Density-matrix bounds for H₂CSiH⁻ as it twists about Si–C, (6e, 6o)

The model geometry is planar Cs, with these bond lengths in Å: Si–C 1.77; C–H1 1.10; C–H2 1.10; Si–H3 1.57. Angles: H1–C–Si 127°, H2–C–Si 121°, H3–Si–C 98°. Dihedral: H1–C–Si–H3 0°. From there the two halves turn rigidly about Si–C, until the dihedral H1–C–Si–H3 is θ = 0°, 20°, 40°, 55°, 70°, 80° and 90°. At each point H is the Coulomb Hamiltonian of 6 electrons in the 6 natural orbitals of a singlet CASSCF/cc-pVDZ solution, with 9 inner orbitals kept full. This finite model is defined by its integrals in double precision, and its lower bounds say nothing about the continuum.

Orbitals at 0° (main atomic weights):
1: σ(Si–H3); Si 3p 41%, H3 1s 38%
2: σ(Si–C, Si–H3); Si 3p 33%, C 2p 29%, H3 1s 21%
3: π(Si–C); C 2p 60%, Si 3p 38%
4: π*(Si–C); Si 3p 57%, C 2p 40%
5: σ*(Si–C); Si 3p 35%, Si 3s 22%, C 2s 15%
6: σ*(Si–H3); Si 3p 55%, H3 1s 28%

E(θ) is H's lowest singlet eigenvalue, in millihartree (mEh) from −328.463 hartree. The correlation energy will mean its depth below the restricted Hartree–Fock solution of H that is reached from Φ, the closed-shell determinant of these orbitals with most weight in that state. How do the lower bounds hold up along this path, and do MP2 or coupled cluster fall below them?

Energy bounds are rounded outwards (lower ones down, upper ones up), and MP2, CCSD and CCSD(T) energies towards E. The bounds' gaps, and the percentages that follow, come from the printed numbers.

⟨H⟩ is linear in the one- and two-electron density matrices (the moments), so its minimum under conditions that every state obeys is a lower bound, here certified in interval arithmetic. The minimizing moments are called the optimum. With annihilators a, occupations n = a†a and their total N, ⟨B†B⟩ ≥ 0 for any linear combination B of monomials aa (D), a†a† (Q) or a†a (G). For aaa (T1) or a†aa (T2), the three-electron terms cancel in ⟨B†B + BB†⟩ ≥ 0. The moments are spin-invariant, and obey the sum rules ⟨X(N − 6)⟩ = ⟨XS_z⟩ = 0 for X = 1 or a†a.

Full CI gives the trial state Ψ, which is numerically exact, so the gaps below are the lower bounds' own slack.
θ | natural occupations | weight of Φ | correlation energy | E ≤
0° | 1.98 1.97 1.92 0.08 0.03 0.02 | 0.94 | 62.6 | −62.579
20° | 1.98 1.97 1.92 0.08 0.03 0.02 | 0.94 | 63.2 | −57.514
40° | 1.98 1.97 1.90 0.10 0.03 0.02 | 0.93 | 64.9 | −42.641
55° | 1.98 1.97 1.88 0.12 0.03 0.02 | 0.92 | 67.3 | −25.681
70° | 1.98 1.97 1.81 0.19 0.03 0.02 | 0.88 | 71.7 | −4.923
80° | 1.98 1.97 1.62 0.38 0.03 0.02 | 0.79 | 79.0 | 9.103
90° | 1.98 1.97 1.01 0.99 0.03 0.02 | 0.49 | 103 | 16.413

Lower bounds, with each gap as a share of the correlation energy:
θ | DQ | DQG | DQG+T1 | DQG+T1+T2
0° | −170.7 (173%) | −65.07 (4.0%) | −63.269 (1.1%) | −62.656 (0.12%)
20° | −166.1 (172%) | −60.20 (4.3%) | −58.227 (1.1%) | −57.594 (0.13%)
40° | −152.0 (169%) | −45.78 (4.8%) | −43.444 (1.2%) | −42.728 (0.13%)
55° | −134.9 (162%) | −29.37 (5.5%) | −26.606 (1.4%) | −25.775 (0.14%)
70° | −112.8 (150%) | −9.50 (6.4%) | −6.051 (1.6%) | −5.030 (0.15%)
80° | −95.6 (133%) | 3.66 (6.9%) | 7.769 (1.7%) | 8.983 (0.15%)
90° | −83.7 (97%) | 10.60 (5.6%) | 15.211 (1.2%) | 16.345 (0.066%)
mean seconds | 0.05 | 0.09 | 0.2 | 1.3

Next is the DQG optimum, uncertified. An eigenvalue is the least value of a condition's mean square over B with coefficients of norm 1 (– if above −10⁻⁵).
θ | DQG gap | largest difference from Ψ's occupations | T1 eigenvalue | T2 eigenvalue | gap closed by T1
0° | 2.491 | 0.0067 | −0.0039 | −0.0053 | 72%
20° | 2.686 | 0.0074 | −0.0040 | −0.0059 | 73%
40° | 3.139 | 0.0096 | −0.0045 | −0.0067 | 74%
55° | 3.689 | 0.013 | −0.0049 | −0.0072 | 75%
70° | 4.577 | 0.018 | −0.0052 | −0.0076 | 75%
80° | 5.443 | 0.018 | −0.0054 | −0.0084 | 75%
90° | 5.813 | 0.0051 | −0.0061 | −0.0097 | 79%

At 0°, Ψ has the leading weights |222000⟩ 0.938, |220200⟩ 0.033, |211110⟩ 0.0071 (digits are occupations of that point's natural orbitals, in order). The DQG optimum violates T1, for example on orbitals 1 [σ(Si–H3)], 2 [σ(Si–C, Si–H3)] and 5 [σ*(Si–C)]. Take B₁ = a₅↑a₁↓a₁↑ and B₂ = a₅↑a₂↑a₁↓ (braces are anticommutators).
rounded mean of | Ψ | DQG
{B₁†, B₁} = n₁↑n₁↓n₅↑ + (1−n₁↑)(1−n₁↓)(1−n₅↑) = 1 − n₁↑ − n₁↓ − n₅↑ + n₁↑n₁↓ + n₁↑n₅↑ + n₁↓n₅↑ | 0.0094 | 0.0074
{B₂†, B₂} = n₁↓n₂↑n₅↑ + (1−n₁↓)(1−n₂↑)(1−n₅↑) | 0.0047 | 0.0017
{B₁†, B₂} = −[n₁↓n₅↑ − (1−n₁↓)(1−n₅↑)]a†₁↑a₂↑ = (1 − n₁↓ − n₅↑)a†₁↑a₂↑ | 0.0050 | 0.0047
In the last column the cross term's size exceeds the Cauchy–Schwarz limit √(0.0074×0.0017) = 0.0035. For B = B₁ − 2B₂, ⟨B†B + BB†⟩ = 0.0074 + 4×0.0017 − 4×0.0047 = −0.0046, against 0.0082 in Ψ. Alone, this 2×2 block gives E ≥ −65.04, closing 1.2% of the gap.

That optimum also violates T2, for example on orbitals 3 [π(Si–C)], 4 [π*(Si–C)] and 5 [σ*(Si–C)]. Take B₁ = a†₄↓a₅↑a₃↑ and B₂ = a†₅↓a₄↑a₃↑.
rounded mean of | Ψ | DQG
{B₁†, B₁} = n₃↑(1−n₄↓)n₅↑ + (1−n₃↑)n₄↓(1−n₅↑) = n₄↓ − n₃↑n₄↓ + n₃↑n₅↑ − n₄↓n₅↑ | 0.0398 | 0.0405
{B₂†, B₂} = n₃↑n₄↑(1−n₅↓) + (1−n₃↑)(1−n₄↑)n₅↓ | 0.0007 | 0.0002
{B₁†, B₂} = −[n₃↑ + (1−n₃↑)]a†₅↑a†₅↓a₄↓a₄↑ = −a†₅↑a†₅↓a₄↓a₄↑ | −0.0039 | −0.0057
In the last column the cross term's size exceeds the Cauchy–Schwarz limit √(0.0405×0.0002) = 0.0028. For B = B₁ + 5B₂, ⟨B†B + BB†⟩ = 0.0405 + 25×0.0002 − 10×0.0057 = −0.0115, against 0.0183 in Ψ. Alone, this 2×2 block gains next to nothing.

At 90°, where the DQG gap is largest in mEh, Ψ has the leading weights |222000⟩ 0.491, |220200⟩ 0.478, |211110⟩ 0.0063. The DQG optimum violates T2, for example on orbitals 1 [σ(Si–C)], 3, 4 [nonbonding] and 6 [σ*(Si–C)]. Take B₁ = a†₃↓a₆↑a₄↑ and B₂ = a†₆↓a₆↑a₁↑.
rounded mean of | Ψ | DQG
{B₁†, B₁} = (1−n₃↓)n₄↑n₆↑ + n₃↓(1−n₄↑)(1−n₆↑) = n₃↓ − n₃↓n₄↑ − n₃↓n₆↑ + n₄↑n₆↑ | 0.5018 | 0.5044
{B₂†, B₂} = n₁↑n₆↑(1−n₆↓) + (1−n₁↑)(1−n₆↑)n₆↓ | 0.0032 | 0.0005
{B₁†, B₂} = −[n₆↑ + (1−n₆↑)]a†₄↑a†₆↓a₃↓a₁↑ = −a†₄↑a†₆↓a₃↓a₁↑ | −0.0264 | −0.0307
In the last column the cross term's size exceeds the Cauchy–Schwarz limit √(0.5044×0.0005) = 0.0159. For B = B₁ + 11B₂, ⟨B†B + BB†⟩ = 0.5044 + 121×0.0005 − 22×0.0307 = −0.1105, against 0.3082 in Ψ. Alone, this 2×2 block gives E ≥ 10.74, closing 2.4% of the gap.

That optimum also violates T1, for example on orbitals 1 [σ(Si–C)], 2 [σ(Si–H3)], 5 [σ*(Si–H3)] and 6 [σ*(Si–C)]. Take B₁ = a₆↓a₂↑a₁↑ and B₂ = a₅↓a₂↑a₁↑.
rounded mean of | Ψ | DQG
{B₁†, B₁} = n₁↑n₂↑n₆↓ + (1−n₁↑)(1−n₂↑)(1−n₆↓) = 1 − n₁↑ − n₂↑ − n₆↓ + n₁↑n₂↑ + n₁↑n₆↓ + n₂↑n₆↓ | 0.0015 | 0.0003
{B₂†, B₂} = n₁↑n₂↑n₅↓ + (1−n₁↑)(1−n₂↑)(1−n₅↓) | 0.0020 | −0.0002
{B₁†, B₂} = [n₁↑n₂↑ − (1−n₁↑)(1−n₂↑)]a†₆↓a₅↓ = −(1 − n₁↑ − n₂↑)a†₆↓a₅↓ | 0.0001 | 0.0011
The last column's −0.0002 for B₂ is already impossible, and the cross term makes it worse. For B = B₁ − B₂, ⟨B†B + BB†⟩ = 0.0003 − 0.0002 − 2×0.0011 = −0.0021, against 0.0033 in Ψ. Alone, this 2×2 block gives E ≥ 10.62, closing 0.3% of the gap.

MP2, CCSD (iterated from the CISD amplitudes) and CCSD(T) are floating-point values for the same H, on the restricted Hartree–Fock solution that Φ relaxes to. A value below a lower bound is marked with the first rung that shows it. Unmarked values lie above E.
θ | HOMO–LUMO gap (hartree) | MP2 | CCSD | CCSD(T)
0° | 0.50 | −45.6 | −62.35 | −62.384
20° | 0.48 | −40.2 | −57.27 | −57.315
40° | 0.45 | −24.1 | −42.35 | −42.43
55° | 0.41 | −5.1 | −25.30 | −25.45
70° | 0.35 | 20.4 | −4.28 | −4.70
80° | 0.29 | 43.8 | 10.30 | 8.921 < DQG+T1+T2
90° | 0.23 | 79.5 | 18.04 | −0.6 < DQG
CCSD(T) is below this H's exact energy at 80° and 90°, at 90° by at least 16.345 − (−0.6) = 16.945 mEh (16% of the correlation energy).

One point's lower bound and another's upper bound enclose E(90°) − E(0°), which the trial energies put at 78.992.
conditions | at least | at most | width over that
DQG | 10.60 − (−62.579) = 73.179 | 16.413 − (−65.07) = 81.483 | 11%
DQG+T1 | 15.211 − (−62.579) = 77.79 | 16.413 − (−63.269) = 79.682 | 2.4%
DQG+T1+T2 | 16.345 − (−62.579) = 78.924 | 16.413 − (−62.656) = 79.069 | 0.18%
DQG proves that 0° is the lowest of these points in this orbital space, whereas DQ cannot rule out 20°, 40°, 55°, 70°, 80° or 90°.